Cutting an open chain of 11 sites into fragments: lower bounds in the Hubbard model

The 11 sites have one orbital each, and the 10 bonds are 1–2–…–11. The Hamiltonian is H = −t Σ hᵢⱼ + U Σ nᵢ↑nᵢ↓, where hᵢⱼ = Σσ (c†ᵢσ cⱼσ + h.c.) hops along a bond. Here t = 1 and U = 6, so energies are in units of t.

We bound E₀, the lowest energy of this finite lattice model with nine electrons, using interacting pieces of at most four sites.

Bounds are rounded outwards (lower ones down, upper ones up). Gaps and percentages come from the printed numbers.

From above, the best determinant found gives −4.968 and a Lanczos vector of spin 1/2 over 152,460 determinants gives E₀ ≤ −6.833, with a hopping energy of −9.33. For a lower bound, put xᵢ = nᵢ − 1 and qᵢ = xᵢ²/2. Since Σxᵢ = −2, the on-site terms equal 6Σqᵢ − 6, and any multiple μ(Σxᵢ + 2) can be subtracted. If H is cut into pieces, E₀ is at least the sum of their lowest eigenvalues, each taken over all electron numbers N and spins S (Anderson's bound).

Start with the stars (a site and its neighbours). A piece that lies inside a larger one is dropped. Each term is shared equally among those of the nine pieces that contain it. Here μ = −1.8, which leaves a constant of −2.4. Like pieces share a row.

piece | how many | N, S | energy ≥
−h₁₂ − 0.5h₂₃ + 6q₁ + 3q₂ + 2q₃ + 1.8x₁ + 0.9x₂ + 0.6x₃ | 2 | 3, 1/2 | −0.900
−0.5(h₂₃ + h₃₄) + 3q₂ + 2(q₃ + q₄) + 0.9x₂ + 0.6(x₃ + x₄) | 2 | 3, 1/2 | −0.574
−0.5(h₃₄ + h₄₅) + 2(q₃ + q₄ + q₅) + 0.6(x₃ + x₄ + x₅) | 5 | 3, 1/2 | −0.619

So E₀ ≥ −2.4 − 2×0.900 − 2×0.574 − 5×0.619 = −8.443. The pieces' ground states disagree: ⟨h₂₃⟩ is 0.58 in {1, 2, 3} but 0.85 in {2, 3, 4} (the symmetry-averaged trial state has 0.88), and ⟨q₃⟩ is 0.027 in {1, 2, 3} but 0.090 in {2, 3, 4} (the trial state has 0.155). Moving a little of a term to the piece where it contributes the higher energy raises the sum.

The next table tunes the shares, then adds a free-electron piece that spans the whole graph (its minimum is −Σ|one-electron levels|), and then lets overlapping pieces trade terms Sᵢ·Sⱼ, xᵢxⱼ and longer hops that cancel in the sum. Each entry has its own tuned μ.

pieces | how many | sites in each | equal | tuned | free piece | trades | gap/hopping energy | seconds
bonds | 10 | 2 | −10.001 | −9.841 | −9.597 | −9.597 | 30% | 0.4
stars | 9 | 3 | −8.309 | −7.902 | −7.902 | −7.860 | 11% | 0.8
connected sets of four | 8 | 4 | −7.900 | −7.327 | −7.327 | −7.319 | 5.2% | 0.7

For the connected sets of four, the three steps remove 54%, 0% and 1% of the equal shares' gap.

Here is a whole certificate on the connected sets of four, with the shares from the column “tuned” rounded. Here μ = −2, which leaves a constant of −2. Two pieces are left with no terms. Copies are images under the symmetry (1↔11, 2↔10, 3↔9, 4↔8, 5↔7). A piece's slack is its mean in the symmetry-averaged trial state less its bound.

piece | copies | N, S | energy ≥ | slack
−(h₁₂ + h₂₃) − 0.5h₃₄ + 6(q₁ + q₂) + 4.8q₃ + 1.5q₄ + 2(x₁ + x₂) + 1.6x₃ + 0.5x₄ | 2 | 3, 1/2 | −1.238 | 0.054
−0.5(h₃₄ + h₅₆) − 0.8h₄₅ + 1.2q₃ + 4q₄ + 3.9q₅ + 1.3q₆ + 0.4(x₃ + x₆) + 1.3x₄ + 1.4x₅ | 2 | 3, 1/2 | −1.057 | 0.142
−0.2(h₄₅ + h₆₇) − 0.3h₅₆ + 0.5(q₄ + q₇) + 1.6q₅ + 1.7q₆ + 0.2x₄ + 0.5x₅ + 0.6x₆ + 0.1x₇ | 2 | 4, 0 | −0.389 | 0.071

So E₀ ≥ −2 − 2×1.238 − 2×1.057 − 2×0.389 = −7.368. The slacks of all copies add up to 0.534, which is this certificate's gap up to rounding, and 53% of that lies in the piece on {3, 4, 5, 6} and its image. The best entry in the table of all the cuts gives −7.319 ≤ E₀ ≤ −6.833.